Exactly solvable pieces for the spin-5/2 Heisenberg model on a partly bond-decorated Cairo pentagonal lattice, J = (1, 3/4)

Spins 5/2 sit on the infinite Cairo pentagonal lattice with an extra site on each bond of one kind. Its 2D cell has eight sites (A1, A2, B1 to B4, C1, C2), and B4(0,1) is B4 shifted by (0,1) cells. Each cell's twelve bonds form two symmetry classes:
class 1, J₁ = 1: A1–B1, A1–B2, A1–B3, A1–B4(0,1), A2–B1, A2–B2(−1,−1), A2–B3(−1,0), A2–B4 (original bonds, making a connected net)
class 2, J₂ = 3/4: B1–C1, B2–C1(1,0), B3–C2, B4–C2 (making three-site paths)
H = Σ J Sᵢ·Sⱼ counts each bond once, with ħ = 1. Bound the ground-state energy per site, e.

Decimal bounds are rounded outwards (lower ones down, upper ones up). Gaps and percentages come from the printed numbers.

Let cₖ be the mean of ⟨S·S⟩ over class k. The classes have 1 and 1/2 bonds per site, so e = c₁ + (3/8)c₂. An operator inequality on a small piece, averaged over its symmetry copies, constrains c₁ and c₂ in any state. Minimizing e under such constraints gives a lower bound. A piece's sites are numbered as listed, and a sum of spins shares its letter with its quantum number.

Single bonds allow −35/4 ≤ c₁, c₂ ≤ 25/4, so e ≥ −385/32, with the optimum c = (−35/4, −35/4).

Stars.
(a) On the three-arm star {B1, A1, A2, C1}, K = S₂+S₃+S₄ and T = S₁+K give S₁·K = (1/2)T(T+1) − (1/2)K(K+1) − 35/8, with minimum −85/4 at (K, T) = (15/2, 5) (next −75/4 at (13/2, 4), then −65/4 at (11/2, 3)). Its bonds 1–2, 1–3 (class 1) and 1–4 (class 2) give 2c₁ + c₂ ≥ −85/4, which the last optimum's −105/4 violates.
(b) On the four-arm star {A1, B1, B2, B3, B4(0,1)}, K = S₂+S₃+S₄+S₅ and T = S₁+K give S₁·K = (1/2)T(T+1) − (1/2)K(K+1) − 35/8, with minimum −55/2 at (K, T) = (10, 15/2) (next −25 at (9, 13/2), then −45/2 at (8, 11/2)). Its four bonds of class 1 give 4c₁ ≥ −55/2, which the last optimum's −35 violates.
By (a) and (b), e = (3/8)(2c₁ + c₂) + (1/16)(4c₁) ≥ −255/32 − 55/32 = −155/16, now at c = (−55/8, −15/2).

Trial states give upper bounds.
Put B1, B2, B3 and B4 down and A1, A2, C1 and C2 up in every cell. Then 8 of 8 and 4 of 4 bonds are antiparallel, so c = (−25/4, −25/4) and e ≤ −275/32 = −8.59375.
On each antiparallel bond, with i up and j down, now apply exp(−2iθ SˣᵢSʸⱼ), and write s = sin θ, u = cos θ. These gates commute, and a partner of spin S shortens a site's mean spin by u^(2S). Summing 2S over a site's partners gives m = 20 (A1, A2), 15 (B1, B2, B3, B4) and 10 (C1, C2). With g = uᵐ⁻¹, a gated bond's ⟨S·S⟩ is multiplied by gᵢgⱼ + s(gᵢ + gⱼ):
  c₁ = −(25/4)u³³ − (25/4)su¹⁴ − (25/4)su¹⁹
  c₂ = −(25/4)u²³ − (25/4)su⁹ − (25/4)su¹⁴
At s = 0.06, c ≈ (−6.61695, −6.73070) and e ≤ −9.1409.

Each row keeps the pieces above it, except in the last column. Gaps run from the exact fractions above to the −9.1409 of the gated state, relative to its magnitude.
pieces added | inequalities kept for these pieces (the strongest for each left side) | e ≥ | gap | e ≥ from these and single bonds
single bonds | 4 | −12.0313 | 32% | −12.0313
stars | 4 | −9.6875 | 6.0% | −9.6875
Of the inequalities kept in all rows together, two aren't printed above, as no bound in the table needs them.

So −9.6875 ≤ e ≤ −9.1409. The gated state leaves slack 1.2854 in (a) and 1.0322 in (b). Multiplied by 3/8 and 1/16, that is 88% and 12% of the gap of 0.5466. With e ≤ −9.1409, the inequalities above force −6.875 ≤ c₁ ≤ −5.859; c₂ ≤ −6.042.